Nine particles with a power-law potential: the lowest level of each permutation symmetry

Nine particles of equal mass move in the three-dimensional continuum at zero total momentum, with H = Σpᵢ²/2m + Σv(rᵢⱼ) over 36 pairs and v(r) = r⁴. Units are ħ = m = 1. Functions of their positions are sorted by Young diagrams, from the symmetric [9] to the antisymmetric [1,1,1,1,1,1,1,1,1]. Bound the bottom E of the spectrum for each diagram with at most four rows. Which orderings follow?

Bounds and ranges are rounded outwards (lower ends down, upper ends up). Gaps come from the printed numbers.

Pairs. At zero total momentum H is the sum over pairs of ap² + v with a = 2/9 (Hall–Post), so an even pair is above that operator's lowest even level, and an odd pair above its lowest odd one. These are at least 1.394 and 2.607. On average, even pairs outnumber odd ones by the diagram's content, Σ(column − row).
Stars. H is also half the sum, over each choice of a central particle, of the others moving independently around it in ap² + v with a = 1/8 (Lévy-Leblond). They must fill its levels as if each column of the diagram were one kind of fermion. Let Fₙ be the sum of the lowest n states; labels such as 1p count the levels within a partial wave. A column of length n then contributes [(9 − n)Fₙ + nFₙ₋₁]/2. The lowest states are at or above 0.949 (1s) and 1.777 (1p ×3).
diagram | content | even, odd pairs | pairs: E ≥
[9] | 36 | 36, 0 | 50.18
[8,1] | 27 | 31.5, 4.5 | 55.64
[7,2] | 20 | 28, 8 | 59.88
[7,1,1] | 18 | 27, 9 | 61.10
[6,3] | 15 | 25.5, 10.5 | 62.92
[6,2,1] | 12 | 24, 12 | 64.74
[6,1,1,1] | 9 | 22.5, 13.5 | 66.55
[5,4] | 12 | 24, 12 | 64.74
[5,3,1] | 8 | 22, 14 | 67.16
[5,2,2] | 6 | 21, 15 | 68.37
[5,2,1,1] | 4 | 20, 16 | 69.59
[4,4,1] | 6 | 21, 15 | 68.37
[4,3,2] | 3 | 19.5, 16.5 | 70.19
[4,3,1,1] | 1 | 18.5, 17.5 | 71.41
[4,2,2,1] | −1 | 17.5, 18.5 | 72.62
[3,3,3] | 0 | 18, 18 | 72.01
[3,3,2,1] | −3 | 16.5, 19.5 | 73.83
[3,2,2,2] | −6 | 15, 21 | 75.65
Stars beat pairs for none of these; for [3,2,2,2] they give 5 F₄ + 4 F₃ + 4 F₁ ≥ 53.20.

Upper bounds come from one determinant for each column, a product that has exactly that symmetry because the columns fill nested sets of oscillator orbitals, the lowest being exp(−r²/2s), filled in the order x, y, z, xx, xy, xz, yy, …. With Q quanta, their internal kinetic energy is (Q + 12)/2s, and their potential energy is a sum of Talmi integrals Iₖ, the means of v in the densities r²ᵏ exp(−r²/2s). As v is convex in r², any tangent α + λr² lies below it, and that solvable problem bounds E from the same side (envelope theory). The gap to the best lower bound is relative to the trial state's kinetic energy.
diagram | Q | ⟨V⟩ | s | E ≤ | envelope: E ≥ | gap
[9] | 0 | 36I₀ | 0.177 | 50.82 | 42.85 | 1.9%
[8,1] | 1 | (63/2)I₀ + (9/2)I₁ | 0.173 | 56.43 | 47.68 | 2.1%
[7,2] | 2 | (111/4)I₀ + (15/2)I₁ + (3/4)I₂ | 0.169 | 62.16 | 52.63 | 5.5%
[7,1,1] | 2 | 27I₀ + 9I₁ | 0.169 | 61.99 | 52.63 | 2.1%
[6,3] | 3 | (99/4)I₀ + 9I₁ + (9/4)I₂ | 0.165 | 68.00 | 57.71 | 11%
[6,2,1] | 3 | (47/2)I₀ + (23/2)I₁ + I₂ | 0.166 | 67.73 | 57.71 | 6.6%
[6,1,1,1] | 3 | (45/2)I₀ + (27/2)I₁ | 0.167 | 67.51 | 57.71 | 2.1%
[5,4] | 4 | (45/2)I₀ + 9I₁ + (9/2)I₂ | 0.162 | 73.95 | 62.89 | 19%
[5,3,1] | 4 | (83/4)I₀ + (25/2)I₁ + (11/4)I₂ | 0.163 | 73.58 | 62.89 | 13%
[5,2,2] | 4 | 20I₀ + 14I₁ + 2I₂ | 0.163 | 73.42 | 62.89 | 10%
[5,2,1,1] | 4 | (77/4)I₀ + (31/2)I₁ + (5/4)I₂ | 0.164 | 73.26 | 62.89 | 7.5%
[4,4,1] | 5 | (75/4)I₀ + 12I₁ + (21/4)I₂ | 0.16 | 79.55 | 68.19 | 21%
[4,3,2] | 5 | (35/2)I₀ + (29/2)I₁ + 4I₂ | 0.161 | 79.29 | 68.19 | 17%
[4,3,1,1] | 5 | (67/4)I₀ + 16I₁ + (13/4)I₂ | 0.161 | 79.14 | 68.19 | 15%
[4,2,2,1] | 5 | 16I₀ + (35/2)I₁ + (5/2)I₂ | 0.161 | 78.98 | 68.19 | 12%
[3,3,3] | 6 | 15I₀ + 15I₁ + 6I₂ | 0.159 | 85.13 | 73.59 | 20%
[3,3,2,1] | 6 | (55/4)I₀ + (35/2)I₁ + (19/4)I₂ | 0.159 | 84.87 | 73.59 | 20%
[3,2,2,2] | 6 | (51/4)I₀ + (39/2)I₁ + (15/4)I₂ | 0.159 | 84.67 | 73.59 | 16%

What follows. The bounds order 98 of the 153 pairs of diagrams, through chains of these steps: [9] is below [8,1]; [8,1] is below [7,2] and [7,1,1]; [7,2] and [7,1,1] are below [6,3], [6,2,1], [6,1,1,1], [5,4] and [5,3,1]; [6,3], [6,2,1] and [6,1,1,1] are below [5,2,2], [5,2,1,1], [4,4,1], [4,3,2], [4,3,1,1] and [4,2,2,1]; [5,4] is below [3,2,2,2]; [5,3,1], [5,2,2] and [5,2,1,1] are below [3,3,3], [3,3,2,1] and [3,2,2,2]. Among them are [7,1,1] < [6,3], [7,1,1] < [5,4] and [6,1,1,1] < [5,2,2], where neither diagram comes from the other by moving boxes downwards. The step from [9] to [8,1] costs between 4.8 and 6.3.